Classical spins with pseudo-dipolar terms on the hyperoctagon lattice, with J₁ and P₂

The infinite hyperoctagon lattice has sites (1,0,−1), (0,0,0), (−1,1,0), (0,−1,1), repeated with periods (2,2,2), (2,−2,2) and (−2,2,2), with metric R² = x² + y² + z². Each site has a classical unit vector S in three dimensions, and each pair of class 1 has the energy J₁ S·S′ and each pair of class 2 has the energy P₂(n·S)(n·S′). For the separation (x, y, z) from S to S′, n is the shortest integer vector along it.

class | R² | example | pairs per site
1 | 2 | (0,0,0) to (−1,1,0) | 3/2
2 | 6 | (2,1,−1) to (0,0,0) | 3

Bound the ground-state energy per site, E₀, for (J₁, P₂) = (2, −1), (−2, 1), (−1, 2) and (1, 2).

Decimal bounds are rounded outwards (lower ones down, upper ones up). Gaps come from the printed bounds.

The Luttinger–Tisza method relaxes |S| = 1 on every site to ⟨|S|²⟩ = 1 on average. The energy is then a quadratic form in Fourier modes, so E₀ ≥ min λ(k), where λ is the lowest eigenvalue of Λ = ½ Σ M e^(ik·r), summed over the separations r from one sublattice to another, with M the matrix of a bond S·MS′. Here k·r = ux + vy + wz, and the sublattices are those of (0,0,0), (0,−1,1), (1,0,−1) and (−1,1,0). The entries of Λ are too long to list.

Symmetric points of the zone, with some exact eigenvalues, are:
k₁ = (0°, 0°, 0°): (−J₁ − 10P₂)/2 (×3), (2P₂ − J₁)/2 (×2), (8P₂ − J₁)/2, and six more
k₂ = (90°, 0°, 0°): (J₁ − 10P₂)/2 (×3), (J₁ + 2P₂)/2 (×2), (J₁ + 8P₂)/2, and six more
k₃ = (45°, 45°, 0°): (−J₁ − 4P₂)/2, (J₁ − 4P₂)/2, and ten more
k₄ = (45°, 45°, 45°)

For (2, −1), the largest singular value of M is 2 in class 1 and 6 in class 2, so term by term E₀ ≥ −(3/2)·2 − 3·6 = −21.
In floating point, λ = −5, −9.1521, −7.8207, −5.7321 at the symmetric points. The least found is −9.1524, at k = (89.6°, 0.4°, 0.4°). A grid of N steps along each reciprocal period misses at most B(2π/N)²/8, where B sums bounds on Λ's second derivatives in those phases. With B = 123/8, the grids N = 8, 64, 8192 (refined only where needed, in interval arithmetic) have the least λ = −9.1521, −9.1521, −9.15237, and so prove E₀ ≥ −10.4, −9.171, −9.1524, in 10 s.
Noncoplanar spins, optimized in the 8-site cell with periods (4,0,0), (0,4,0), (0,0,4) (directions not listed), have energies per site, coupling by coupling, of (−2.9544, −6.1976) and E ≤ −9.1520. So −9.1524 ≤ E₀ ≤ −9.1520. Relative to the size of the upper bound, the gaps were 129% (terms) and 0.0044% (Luttinger–Tisza, at the level of rounding).

For (−2, 1), the largest singular value of M is 2 in class 1 and 6 in class 2, so term by term E₀ ≥ −(3/2)·2 − 3·6 = −21.
Here λ = −4, −6, −6.2725, −6.6828 at the symmetric points. The least found is −7.4593, at k = (63.9°, 26.1°, 26.1°). With B = 123/8, the grids N = 8, 64, 8192 have the least λ = −7.4421, −7.45846, −7.4593, and so prove E₀ ≥ −8.7, −7.477, −7.4594, in 20 s. The eigenvector there would need |S|² = (0.84, 1.48, 0.84, 0.84) on the sublattices.
Noncoplanar spins, optimized in the 12-site cell with periods (4,0,0), (0,4,0), (2,2,6) (directions not listed), have energies (−0.38221, −6.85046) and E ≤ −7.2326. So −7.4594 ≤ E₀ ≤ −7.2326. The gaps were 190% (terms) and 3.1% (Luttinger–Tisza).

For (−1, 2), the largest singular value of M is 1 in class 1 and 12 in class 2, so term by term E₀ ≥ −(3/2)·1 − 3·12 = −75/2.
Here λ = −19/2, −21/2, −11.4496, −11.4618 at the symmetric points. The least found is −14.0590, at k = (56.3°, 0°, 0°). With B = 465/16, the grids N = 8, 64, 8192 have the least λ = −13.9736, −14.0589, −14.05896, and so prove E₀ ≥ −16.3, −14.094, −14.0590, in 40 s. The eigenvector there is elliptical, with axis ratio 0.88 on the first sublattice.
Noncoplanar spins, optimized in the 12-site cell with periods (4,0,0), (0,4,0), (2,2,6) (directions not listed), have energies (−0.15896, −13.77915) and E ≤ −13.9381. So −14.0590 ≤ E₀ ≤ −13.9381. The gaps were 169% (terms) and 0.87% (Luttinger–Tisza).

For (1, 2), the largest singular value of M is 1 in class 1 and 12 in class 2, so term by term E₀ ≥ −(3/2)·1 − 3·12 = −75/2.
Here λ = −21/2, −19/2, −11.4496, −11.4618 at the symmetric points. The least found is −14.0590, at k = (33.7°, 0°, 0°). With B = 465/16, the grids N = 8, 64, 8192 have the least λ = −13.9736, −14.0589, −14.05896, and so prove E₀ ≥ −16.3, −14.094, −14.0590, in 40 s. The eigenvector there is elliptical, with axis ratio 0.88 on the first sublattice.
Noncoplanar spins, optimized in the 16-site cell with periods (2,2,2), (2,−2,2), (8,0,−8) (directions not listed), have energies (−0.06498, −13.83241) and E ≤ −13.8973. So −14.0590 ≤ E₀ ≤ −13.8973. The gaps were 170% (terms) and 1.2% (Luttinger–Tisza).